Bose–Hubbard model on the face-centred cubic lattice at filling 1/2

Each site of the infinite face-centred cubic lattice holds any number of bosons, n = b†b. A site has 12 neighbours.
H = −Σ_⟨ij⟩ K_ij + Σ u_i, with K_ij = b_i†b_j + h.c. and u = 50n(n − 1).
Bound e, the lowest energy per site at mean density ⟨n⟩ = 1/2.

Bounds and percentage ranges are rounded outwards (lower ends down, upper ends up), and the tail's coefficients down. Gaps and other percentages come from the printed numbers.

Anderson's bound writes H as a sum of overlapping cluster Hamiltonians h, each at least its lowest level. Single bonds need no chemical potential here. Each h conserves N = Σ n, so small N can be diagonalized (levels at or near the minimum are rounded down, to certified floors). For the tail of large N, h is bounded by a sum of one-site floors, since ±K_ij ≤ n_i + n_j.
A bond has h = −K₁₂ + (1/12)(u₁ + u₂). On |1, 1⟩, |2, 0⟩ (symmetrized) it is [0, −2; −2, 25/3]. For N = 0…2 the lowest levels are 0, −1.0001, −0.455. For whole n the floor is (25/6)n² − (31/6)n ≥ 8n − 29/3 on each end, so h ≥ 8N − 58/3, which is at least 4.6666 from N = 3 on. So e ≥ 6 × (−1.0001) ≥ −6.001.

For the star of bonds around a site, let h be 0.5u + 0.79n at the centre, plus the mean of 0.5u + 0.69n − 6K over its 12 neighbours. For N = 0…9 the lowest levels are 0, −1.347, −1.975, −2.389, −2.667, −2.842, −2.926, −2.9259, −2.841, −2.667, and none is below −2.390 from there to N = 15. For whole n the floor is 25n² − 30.21n ≥ 3n − 8.21 on the centre and (25/12)n² − 2.5259n ≥ 3n − 3.4426 on each of 12 tips, so h ≥ 3N − 49.5212, which is at least −1.5212 from N = 16 on. The stars add up to H with u replaced by u + 1.48n, so e ≥ −0.74 − 2.926 ≥ −3.666.

Trial states bound e from above. The best Gutzwiller product of one-site states that was found has probabilities P(0), P(1), … ≈ 0.504, 0.492, 0.004, <0.001, … with |⟨b⟩| = 0.56. From its unrounded amplitudes, on-site energy 0.3809 and hopping −3.7556 give e ≤ −3.374. Products of clusters of 2 sites, holding 1/12 of the bonds, give −3.380. Those of 3 sites, holding 1/6 of the bonds, give −3.387. Those of 4 sites, holding 1/4 of the bonds, give −3.395.

In the table, a cluster's bonds first have equal weights within a class, each with its share of its ends. Then each u, n and bond gets its own weight. The chemical potential is optimized for every entry. Sectors up to the listed N are certified one by one, on symmetric states, which hold the lowest level by Perron–Frobenius. A 4-clique is four mutually bonded sites, and also counts as two triangles on one bond. Gaps from the reweighted bounds to −3.395 are relative to T = 3.77, the size of the hopping energy in the cluster product.
clusters | sites | N ≤ | states in the largest sector | e ≥ (equal) | e ≥ (reweighted) | gap | seconds
bonds | 2 | 24 | 13 | −6.001 | −6.001 | 69% | 0.07
triangles | 3 | 5 | 5 | −4.420 | −4.420 | 27% | 0.03
4-cliques | 4 | 6 | 9 | −4.409 | −4.409 | 27% | 0.03
two triangles on one bond | 4, 4, 4 | 6 | 30 | −4.426 | −4.409 | 27% | 0.2
stars | 13 | 18 | 1552 | −3.667 | −3.666 | 7.2% | 0.6

For the stars, leaving the weights of n or of u unoptimized gives −3.667 or −3.666. With all weights free, also making equivalent sites agree on every P(n) up to n = 4 adds nothing visible. At the reweighted optimum (−3.666) the 13-site cluster has N = 6 and 7 with weights 0.50 and 0.50, and P(n) ≈ 0.504, 0.492, 0.004, <0.001, … on a site of degree 12, against 0.504, 0.492, 0.004, <0.001, … in the cluster product. Thus −3.666 ≤ e ≤ −3.395, and the Gutzwiller bound is too high by 0.55% to 7.8% of T.

With the hopping scaled by s, using reweighted stars:
s | e ≥ | Gutzwiller e ≤ | its largest |⟨b⟩|
1/4 | −0.841 | −0.772 | 0.52
1/2 | −1.735 | −1.592 | 0.53
3/4 | −2.678 | −2.459 | 0.55
5/4 | −4.698 | −4.336 | 0.57
3/2 | −5.770 | −5.344 | 0.59
2 | −8.025 | −7.485 | 0.61
As e is concave in s, the true hopping energy at s = 1 is at least (−8.025 + 3.395)/1 = −4.63 and at most (−3.395 + 0.841)/0.75 < −3.405.